Bose–Bose mixture on the hyperkagome lattice at filling 1/2 + 1/2

Each site of the infinite hyperkagome lattice (corner-sharing triangles in three dimensions) holds any number of bosons a and b, with n = n_a + n_b. A site has 4 neighbours.
H = −Σ_⟨ij⟩ K_ij + Σ u_i, with K_ij = a_i†a_j + b_i†b_j + h.c. and u = 6n_a(n_a − 1) + 6n_b(n_b − 1) + 24n_a n_b.
Bound e, the lowest energy per site at mean density ⟨n_a⟩ = 1/2 and ⟨n_b⟩ = 1/2.

Bounds and percentage ranges are rounded outwards (lower ends down, upper ends up). Gaps and other percentages come from the printed numbers.

Anderson's bound writes H as a sum of overlapping cluster Hamiltonians h, each at least its lowest level. Single bonds need no chemical potential here. Each h conserves N = Σ n, so small N can be diagonalized (levels at or near the minimum are rounded down, to certified floors). For the tail of large N, h is bounded by a sum of one-site floors, since ±K_ij ≤ n_i + n_j, and minimizing over the composition gives u ≥ 6n² − 6n.
A bond has h = −K₁₂ + ¼(u₁ + u₂). On |a, b⟩, |ab, 0⟩ (symmetrized) it is [0, −2; −2, 6]. For N = 0…2 the lowest levels, with their (N_a, N_b), are 0, −1.0001 (1, 0), −1.0001 (2, 0). For whole n the floor is 1.5n² − 2.5n ≥ 2n − 3 on each end, so h ≥ 2N − 6, which is at least 0 from N = 3 on. So e ≥ 2 × (−1.0001) ≥ −2.001.

For the star of bonds around a site, let h be 0.63u − 2.46n at the centre, plus the mean of 0.37u − 0.37n − 2K over its 4 neighbours. For N = 0…9 the lowest levels, with their (N_a, N_b), are 0, −2.826 (1, 0), −3.454 (2, 0), −3.867 (3, 0), −4.0873 (4, 0), −4.0869 (5, 0), −3.733 (6, 0), −3.105 (7, 0), −2.234 (8, 0), −1.112 (9, 0). For whole n the floor is 3.78n² − 8.24n ≥ n − 5.46 on the centre and 0.555n² − 1.1475n ≥ n − 2.075 on each of 4 tips, so h ≥ N − 13.76, which is at least −3.76 from N = 10 on. The stars add up to H with u replaced by u − 2.83n, so e ≥ 2.83 − 4.0873 ≥ −1.258.

Trial states bound e from above. The best Gutzwiller product of one-site states that was found without phase separation has probabilities P(0), P(1), … ≈ 0.101, 0.800, 0.097, 0.002, <0.001, … with |⟨a⟩| = 0.47 and |⟨b⟩| = 0.47. From its unrounded amplitudes, on-site energy 1.4054 and hopping −1.7851 give e ≤ −0.379. Products of clusters of 2 sites, holding 1/4 of the bonds, give −0.436. Those of 3 sites, holding 1/2 of the bonds, give −0.534. Separating the species, each at density 1, in a cluster product, gives 1/2 × (−0.886) + 1/2 × (−0.886), or e ≤ −0.886.

In the table, a cluster's bonds first have equal weights within a class, each with its share of its ends. Then each u, n_a, n_b and bond gets its own weight. The chemical potential is optimized for every entry. Sectors up to the listed N are certified one by one, on symmetric states, which hold the lowest level by Perron–Frobenius. A star's rim is the bonds among its tips. Gaps from the reweighted bounds to −0.886 are relative to T = 2.56, the size of the hopping energy in the phase-separated state.
clusters | sites | N ≤ | states in the largest sector | e ≥ (equal) | e ≥ (reweighted) | gap | seconds
bonds | 2 | 18 | 50 | −2.001 | −2.001 | 44% | 0.4
pairs of adjacent bonds | 3 | 6 | 52 | −1.625 | −1.578 | 27% | 0.1
triangles | 3 | 6 | 19 | −1.578 | −1.578 | 27% | 0.05
stars | 5 | 9 | 581 | −1.290 | −1.257 | 14% | 0.9
stars with their rims | 5 | 9 | 1304 | −1.335 | −1.257 | 14% | 2

Once averaged over the lattice's symmetries, a state has the same ⟨n⟩, ⟨u⟩ and ⟨K⟩ throughout each class, and reweighting exploits that. The optimum of the equally weighted stars with their rims has these uncertified averages:
part | averages | its best share of the class's u or K
α: 1 site of degree 4 | ⟨n⟩ = 1.00, ⟨u⟩ = 1.50 | 0.63
β: 4 sites of degree 2 | ⟨n⟩ = 1.00, ⟨u⟩ = 1.27 | 0.37
4 bonds α–β | ⟨K⟩ = 1.30 | 1.00
2 bonds β–β | ⟨K⟩ = 1.42 | <0.01
After reweighting, ⟨u⟩ = 1.44 on sites and ⟨K⟩ = 1.35 on bonds. Leaving the weights of n, of u or of the bonds unoptimized gives −1.295, −1.325 or −1.328. With all weights free, also making equivalent sites agree on every P(n) up to n = 4 adds nothing visible. At the reweighted optimum (−1.257) the 5-site cluster has N = 5. Thus −1.257 ≤ e ≤ −0.886, and the Gutzwiller bound is too high by 19% to 35% of T.

With the hopping scaled by s, using reweighted stars with their rims:
s | e ≥ | Gutzwiller e ≤
1/4 | −0.051 | 0.000
1/2 | −0.250 | 0.000
3/4 | −0.657 | −0.044
5/4 | −1.985 | −0.898
3/2 | −2.787 | −1.521
2 | −4.513 | −2.954
As e is concave in s, the true hopping energy at s = 1 is at least (−4.513 + 0.886)/1 = −3.627 and at most (−0.886 + 0.25)/0.5 = −1.272.